Magnetization steps of spins 1/2 on a ring of 8 diamonds

All 24 sites have spin s = 1/2. H = Σ J Sᵢ·Sⱼ over 40 bonds:
J = 3 on 2–3, 5–6, 8–9, 11–12, 14–15, 17–18, 20–21, 23–24
J = 1 on 1–2, 1–3, 1–23, 1–24, 2–4, 3–4, 4–5, 4–6, 5–7, 6–7, 7–8, 7–9, 8–10, 9–10, 10–11, 10–12, 11–13, 12–13, 13–14, 13–15, 14–16, 15–16, 16–17, 16–18, 17–19, 18–19, 19–20, 19–21, 20–22, 21–22, 22–23, 22–24
Bound the lowest energy E(S) of each total spin. With M the total Sᶻ, which M are provably the ground state's in H − hM?

Bounds on E(S) are rounded outwards (lower ones down, upper ones up). Gaps, steps and percentages come from the printed numbers.

The polarized state has E(12) = 32×0.25 + 8×0.75 = 14. A magnon Σ uᵢS⁻ᵢ lowers this by ε if εuᵢ = Σⱼ J sⱼ(uᵢ − uⱼ). Here Σⱼ J sⱼ is 2 on {1,4,7,10,13,16,19,22} and 2.5 on {2,3,5,6,8,9,11,12,14,15,17,18,20,21,23,24}, which leads to ε(ε − 1)(ε − 2)(ε − 3)(ε − 4)⁸(ε² − 3ε + 1)²(ε⁴ − 6ε³ + 11ε² − 6ε + 1/2)² = 0. The largest ε is 4 (8-fold). Magnons are bosons whose hard cores and SᶻSᶻ repulsion (J > 0) only raise the energy, so E(12 − k) ≥ 14 − 4k, and ε is the saturation field. A mode with this ε has u = 1 on {2} and −1 on {3}, and 0 elsewhere. Others live on {5,6}, {8,9}, {11,12}, {14,15}, {17,18}, {20,21} and {23,24}. No bond joins these sets, so the bound is attained for k ≤ 8, and M jumps by at least 8 at h = 4.

For S = 5, split H − 4M into solvable pieces and their symmetry images, whose minima add up to a lower bound. S(A) sums the spins on the sites A, and a ⊗ b → c gives the sizes of two spins and of their sum. M′ is a piece's own M:
  S₂·S₃ − M′ is least at 1/2 ⊗ 1/2 → 0: −0.75 − 1×0 = −0.75; likewise S₅·S₆, S₈·S₉, S₁₁·S₁₂, S₁₄·S₁₅, S₁₇·S₁₈, S₂₀·S₂₁ and S₂₃·S₂₄
  0.5 S(1,2,3)² − 1.5M′ is least at spin 1/2: 0.5×0.75 − 1.5×(1/2) = −0.375 [16 images]
Bonds in several pieces get their full J: 3×1 = 3 on 2–3 (and bonds equivalent by symmetry). The pieces' fields total 2×1.5 = 3 on 1, 4, 7, 10, 13, 16, 19, 22; 2×1.5 + 1 = 4 on 2, 3, 5, 6, 8, 9, 11, 12, 14, 15, 17, 18, 20, 21, 23, 24. The field missing on single spins costs at most 8×1×(1/2) = 4. Subtract the squares' s(s+1) terms, 18. The sum is −8×0.75 − 16×0.375 − 4 − 18 = −34, so at M = S, E(S) ≥ −34 + 4S.

A moment bound minimizes ⟨H⟩ requiring only ⟨O†O⟩ ≥ 0 for spin polynomials O of a given degree (at degree 3, scalars and vectors on connected sites), and that S² acts as S(S+1) in the moments used. From degree 2 it also uses two facts about a sector's lowest state: ⟨[H, Sᵢ·Sⱼ×Sₖ]⟩ = 0, and ⟨[O, [H, O]]⟩ ≥ 0 for O = Σ c Sᵢ·Sⱼ. At S = 5 the sizes are 13 (<0.1 s), 515 (2 s) and 732 (3 s) moments. Certified bounds on E(S), with the pieces retuned for each S:
S | multiplets | magnons ≥ | pieces ≥ | degree 1 ≥ | degree 2 ≥ | degree 3 ≥ | trial ≤
11 | 23 | 10.000 | 10.000 | −6.200 | 9.847 | 9.993 | 10.000
10 | 252 | 6.000 | 6.000 | −9.458 | 5.574 | 5.903 | 6.000
9 | 1748 | 2.000 | 2.000 | −12.341 | 1.518 | 1.873 | 2.000
8 | 8602 | −2.000 | −2.000 | −14.849 | −2.441 | −2.131 | −2.000
7 | 31,878 | −6.000 | −6.000 | −16.981 | −6.332 | −6.108 | −6.000
6 | 92,092 | −10.000 | −10.000 | −18.738 | −10.189 | −10.062 | −10.000
5 | 211,508 | −14.000 | −14.000 | −20.119 | −14.058 | −14.008 | −14.000
4 | 389,367 | −18.000 | −18.000 | −21.123 | −18.001 | −18.001 | −18.000
3 | 572,033 | −22.000 | −18.000 | −21.751 | −18.001 | −18.001 | −17.999
2 | 653,752 | −26.000 | −18.000 | −21.997 | −18.001 | −18.001 | −17.999
1 | 534,888 | −30.000 | −18.000 | −21.850 | −18.001 | −18.001 | −17.999
0 | 208,012 | −34.000 | −18.000 | −21.415 | −18.001 | −18.001 | −17.999

Relative to the spectrum's width, about 14 + 18 = 32, the worst gaps to the trial energies are 50% for magnons (at S = 0), mere rounding for pieces, 51% for degree 1 (at S = 11), 1.5% for degree 2 (at S = 9) and 0.41% for degree 3 (at S = 8).

M = S is lowest wherever its trial energy − hS is below the lower bound − hS′ of every other spin S′. That proves these steps below saturation:
  M = 4 between h = −18 + 18 = 0 and −14 + 18 = 4
This, at 1/3 of the full M, spans 100% of the saturation field. The table leaves M = 0, 1, 2 and 3 undecided.